A sum of squares for the Ising model in a tilted field on a square pyramid

Each site has a spin ½ with Pauli matrices X, Y, Z, and a string is a product of these. Enclose the lowest eigenvalue E₀ of
  (a) H = Z₁Z₂ + Z₁Z₄ + Z₁Z₅ + Z₂Z₃ + Z₂Z₅ + Z₃Z₄ + Z₃Z₅ + Z₄Z₅ − X₁ − X₂ − X₃ − X₄ − X₅ − Z₁ − Z₂ − Z₃ − Z₄ − Z₅
  (b) H = −Z₁Z₂ − Z₁Z₄ − 2Z₁Z₅ − Z₂Z₃ − 2Z₂Z₅ − Z₃Z₄ − 2Z₃Z₅ − 2Z₄Z₅ − 2X₁ − 2X₂ − 2X₃ − 2X₄ − X₅ − Z₁ − Z₂ − Z₃ − Z₄ − Z₅

Bounds are rounded outwards (lower ones down, upper ones up). Unless stated otherwise, percentages come from the rounded numbers as printed.

(a) Giving each term its own lowest eigenvalue, E₀ ≥ −18. The aim is to write the energy as a constant plus squares A†A, whose means cannot be negative. H is unchanged by the site permutations (1 2 3 4) and (1 3). Average the ground state over the group that these generate, and write ≃ between operators that then have equal means. Then H ≃ 4Z₁Z₂ + 4Z₁Z₅ − 4X₁ − X₅ − 4Z₁ − Z₅. In A†A, two strings with real coefficients leave a cross term only if they commute, and a relative factor i reverses that. Take
  A₁ = 3Z₄Z₅ − Z₁ + Z₃ − 3iZ₄Y₅
    A₁†A₁ = 20 − 6Z₁Z₄Z₅ + 6Z₃Z₄Z₅ − 18X₅ − 2Z₁Z₃ ≃ 20 − 18X₅ − 2Z₁Z₃
  A₂ = 7 + 2Z₁Z₄ + 4Z₃Z₄ + 3Z₄Z₅ − 5X₄ − 3Z₄ − Z₂Z₄
    A₂² = 113 + 28Z₁Z₄ + 56Z₃Z₄ + 42Z₄Z₅ − 70X₄ − 42Z₄ − 14Z₂Z₄ + 16Z₁Z₃ + 12Z₁Z₅ − 12Z₁ − 4Z₁Z₂ + 24Z₃Z₅ − 24Z₃ − 8Z₂Z₃ − 18Z₅ − 6Z₂Z₅ + 6Z₂ ≃ 113 + 72Z₁Z₂ + 72Z₁Z₅ − 70X₁ − 72Z₁ + 2Z₁Z₃ − 18Z₅
Let W = A₁†A₁ + A₂², and compare it with the energy term by term:
operator | coefficient in W | in 18H
Z₁Z₂ | 72 | 72
Z₁Z₅ | 72 | 72
X₁ | −70 | −72
X₅ | −18 | −18
Z₁ | −72 | −72
Z₅ | −18 | −18
Z₁Z₃ | −2 + 2 = 0 | 0
1 | 20 + 113 = 133 | 0
So 18H ≃ W − 133 − 2X₁. As ⟨W⟩ ≥ 0 and no string's mean exceeds 1 in size, E₀ ≥ (−133 − 2)/18 = −15/2 = −7.5.

For an upper bound, take these blocks side by side (unnormalized, with Z = 1 on ↑):
  4|↑⟩ + |↓⟩ on site 1, with ⟨X₁⟩ = 8/17, ⟨Z₁⟩ = 15/17
  2|↑↑⟩ + 2|↑↓⟩ + 6|↓↑⟩ + 3|↓↓⟩ on sites 2 and 5, with ⟨X₂⟩ = 36/53, ⟨Z₂⟩ = −37/53, ⟨X₅⟩ = 44/53, ⟨Z₅⟩ = 27/53, ⟨Z₂Z₅⟩ = −27/53
  2|↑↑⟩ + 5|↑↓⟩ + |↓↑⟩ + |↓↓⟩ on sites 3 and 4, with ⟨X₃⟩ = 14/31, ⟨Z₃⟩ = 27/31, ⟨X₄⟩ = 22/31, ⟨Z₄⟩ = ⟨Z₃Z₄⟩ = −21/31
A term's mean is the product of its parts' means in the blocks. This gives ⟨H⟩ = (15/17)·(−37/53) + (15/17)·(−21/31) + (15/17)·(27/53) + (−37/53)·(27/31) − 27/53 − 21/31 + (27/31)·(27/53) + (−21/31)·(27/53) − 8/17 − 36/53 − 14/31 − 22/31 − 44/53 − 15/17 + 37/53 − 27/31 + 21/31 − 27/53 ≤ −6.4890.

Hence −7.5 ≤ E₀ ≤ −6.4890, a gap of 16% of the trial energy's depth below the spectrum's mean (at 0). Numerically (uncertified) E₀ ≈ −6.8832, so the lower bound has 61% of the slack. Of the unrounded lower bound's slack in the ground state, in shares rounded to add up, the squares in turn hold 32%, 63%, and the leftover terms 5%.

(b) Term by term, E₀ ≥ −26. Average as before. Then H ≃ −4Z₁Z₂ − 8Z₁Z₅ − 8X₁ − X₅ − 4Z₁ − Z₅. Take
  A₁ = 10 − 4Z₃Z₄ − 2X₃ − 6Z₄ + 3iY₄ + 2iY₅ − 2iZ₄Y₅
    A₁†A₁ = 173 − 80Z₃Z₄ − 40X₃ − 128Z₄ + 48Z₃ − 24Z₃X₄ + 24X₃Z₄ − 36X₄ + 12Y₄Y₅ ≃ 173 − 80Z₁Z₂ − 76X₁ − 80Z₁ + 12Y₁Y₅
  A₂ = 7 − 7Z₄Z₅ − 4X₄ + iZ₄Y₅
    A₂†A₂ = 115 − 98Z₄Z₅ − 56X₄ − 14X₅ − 8Y₄Y₅ ≃ 115 − 98Z₁Z₅ − 56X₁ − 14X₅ − 8Y₁Y₅
Let W = 2A₁†A₁ + 3A₂†A₂:
operator | in W | in 40H
Z₁Z₂ | 2·(−80) = −160 | −160
Z₁Z₅ | 3·(−98) = −294 | −320
X₁ | 2·(−76) + 3·(−56) = −320 | −320
X₅ | 3·(−14) = −42 | −40
Z₁ | 2·(−80) = −160 | −160
Z₅ | 0 | −40
Y₁Y₅ | 2·12 + 3·(−8) = 0 | 0
1 | 2·173 + 3·115 = 691 | 0
So 40H ≃ W − 691 − 26Z₁Z₅ + 2X₅ − 40Z₅. Thus E₀ ≥ (−691 − 26 − 2 − 40)/40 = −18.975.

For an upper bound, take these blocks side by side:
  5|↑↑↑⟩ + |↑↓↑⟩ + |↓↑↑⟩ on sites 1, 3 and 5, with ⟨X₁⟩ = ⟨X₃⟩ = 10/27, ⟨Z₁⟩ = ⟨Z₃⟩ = ⟨Z₁Z₅⟩ = ⟨Z₃Z₅⟩ = 25/27, ⟨X₅⟩ = 0, ⟨Z₅⟩ = 1
  5|↑⟩ + |↓⟩ on site 2, with ⟨X₂⟩ = 5/13, ⟨Z₂⟩ = 12/13
  5|↑⟩ + |↓⟩ on site 4, with ⟨X₄⟩ = 5/13, ⟨Z₄⟩ = 12/13
This gives ⟨H⟩ = −(25/27)·(12/13) − (25/27)·(12/13) − 2·(25/27) − (12/13)·(25/27) − 2·(12/13) − (25/27)·(12/13) − 2·(25/27) − 2·(12/13) − 2·(10/27) − 2·(5/13) − 2·(10/27) − 2·(5/13) − 25/27 − 12/13 − 25/27 − 12/13 − 1 = −6505/351 ≤ −18.5327.

Hence −18.975 ≤ E₀ ≤ −18.5327, a gap of 2.4% of the trial energy's depth below the spectrum's mean (at 0). Numerically E₀ ≈ −18.6286, so the lower bound has 78% of the slack. The squares hold 22%, 44%, and the leftover terms 34%.